Effective mass along ∇y from the ground state's density, in a rectangular lattice with plane group p2gg

In the infinite continuum, H = −∇² + (∇²√ρ)/√ρ has ground state √ρ, where

ρ = 1 − 0.6 C₁ − 0.2 C₂ + 0.4 C₃
C₁ = cos x cos y
C₂ = cos 2y
C₃ = sin x sin 2y

The coordinates are the phases of the reciprocal basis vectors, in which ∇² = ∂x² + 0.5∂y². For small k along ∇y the lowest band is φ|k|². Bound φ = m/m*, which is also a mean-field condensate's superfluid fraction at this density.

Bounds are rounded outwards (lower ones down, upper ones up). Percentages come from the printed numbers.

For periodic u, the state √ρ exp(iκ(y + u)) has energy κ²J, where J = ⟨ρ|∇(y + u)|²⟩ is a mean over the cell. The best u is exact to order κ², so φ = min J/0.5. Subdividing the cell proves 0.19 ≤ ρ ≤ 1.59, so φ ≥ 0.19. By Cauchy–Schwarz, any conserved current also gives a lower bound. A uniform one gives φ ≥ 1/⟨1/ρ⟩ ≥ 0.76, and straight streamlines (Leggett) the mean of each line's harmonic mean, φ ≥ 0.77. At fixed y, ρ averages to 1 − 0.2 cos 2y, so the best u(y) gives the harmonic mean of that, φ ≤ 0.980.

Any u has a residual r = ∇·ρ∇(y + u), and correcting it would lower J by exactly ⟨r (−∇·ρ∇)⁻¹ r⟩. Replacing ρ there by its extremes puts the minimum between J − R/0.19 and J − R/1.59, where R = ⟨r (−∇²)⁻¹ r⟩. These eleven waves are needed, with −∇²f = tf:

wave | t | mean square
f₁ = cos x sin y | 1.5 | 1/4
f₂ = sin 2y | 2 | 1/2
f₃ = sin x cos 2y | 3 | 1/4
f₄ = sin x | 1 | 1/2
f₅ = sin 2x cos y | 4.5 | 1/4
f₆ = cos x sin 3y | 5.5 | 1/4
f₇ = cos 2x sin 2y | 6 | 1/4
f₈ = sin 4y | 8 | 1/2
f₉ = sin 2x cos 3y | 8.5 | 1/4
f₁₀ = sin x cos 4y | 9 | 1/4
f₁₁ = cos 2x sin 4y | 12 | 1/4

∇y·∇C₁ = −0.5 f₁, ∇y·∇C₂ = −f₂ and ∇y·∇C₃ = f₃. So u = 0 has r = 0.3 f₁ + 0.2 f₂ + 0.4 f₃ and R = 0.3²×(1/4)/1.5 + 0.2²×(1/2)/2 + 0.4²×(1/4)/3 ≈ 0.03833, giving 0.596 ≤ φ ≤ 0.952, which gains nothing from below. Next vary u in f₁, f₂ and f₃.

−∇·(C₁∇f₁) = (1/4) f₂ + (3/4) f₇
−∇·(C₂∇f₁) = −(1/4) f₁ + (5/4) f₆
−∇·(C₃∇f₁) = (3/8) f₅ − (7/8) f₉
−∇·(C₁∇f₂) = (1/2) f₁ + (3/2) f₆
−∇·(C₂∇f₂) = 2 f₈
−∇·(C₃∇f₂) = −2 f₁₀
−∇·(C₁∇f₃) = (3/4) f₅ + (5/4) f₉
−∇·(C₂∇f₃) = (1/2) f₄ + (5/2) f₁₀
−∇·(C₃∇f₃) = f₈ − (3/2) f₁₁

With coefficients c₁, c₂ and c₃, J = 0.5 − 0.15 c₁ − 0.2 c₂ − 0.2 c₃ + 0.3875 c₁² − 0.15 c₁c₂ + c₂² + 0.75 c₃². Near its minimum, u = 0.22 f₁ + 0.12 f₂ + 0.13 f₃ has J ≈ 0.4589 and
r = −0.005 f₁ − 0.007 f₂ + 0.01 f₃ + 0.013 f₄ + 0.0255 f₅ + 0.163 f₆ + 0.099 f₇ − 0.004 f₈ + 0.1745 f₉ + 0.161 f₁₀ + 0.078 f₁₁.
Then R ≈ 0.003505 (its largest parts being 34% from f₆, 26% from f₉ and 21% from f₁₀), so 0.880 ≤ φ ≤ 0.914. The best u has the symmetry of ∇y·∇ρ, and all such waves up to a cutoff give:

symmetrized waves in u | J/0.5 ≤ | φ ≥ | φ ≤ | width/(1 − φ) | time
4 with t ≤ 3 | 0.918 | 0.881 | 0.914 | 35% | 0.5 ms
9 with t ≤ 8.5 | 0.912 | 0.894 | 0.910 | 17% | 0.4 ms
21 with t ≤ 18 | 0.9075 | 0.9053 | 0.9073 | 2.1% | 0.5 ms
47 with t ≤ 41.5 | 0.90685 | 0.90670 | 0.90683 | 0.14% | 1 ms
104 with t ≤ 93.5 | 0.9067984 | 0.9067947 | 0.9067980 | 0.0035% | 2 ms
230 with t ≤ 205.5 | 0.90679715 | 0.90679713 | 0.90679715 | 2.1×10⁻⁵% | 4 ms

So 1.10278246 ≤ m*/m ≤ 1.10278250. Second order in ρ − 1 gives 1 − 0.03833/0.5, which is provably too high, by about 18% of 1 − φ. Along ∇x, φ lies in [0.9122, 0.9123], so that direction is lighter.

Changing the modulation gives:

ρ | second order | certified φ
1 − 0.3 C₁ − 0.1 C₂ + 0.2 C₃ | 0.9808 | [0.9797, 0.9798]
1 + 0.3 C₁ + 0.1 C₂ − 0.2 C₃ | 0.9808 | [0.9810, 0.9811]
1 − 0.2 C₂ + 0.4 C₃ | 0.9533 | [0.9515, 0.9516]
1 − 0.6 C₁ + 0.4 C₃ | 0.9433 | [0.9390, 0.9391]
1 − 0.6 C₁ − 0.2 C₂ | 0.9500 | [0.9391, 0.9392]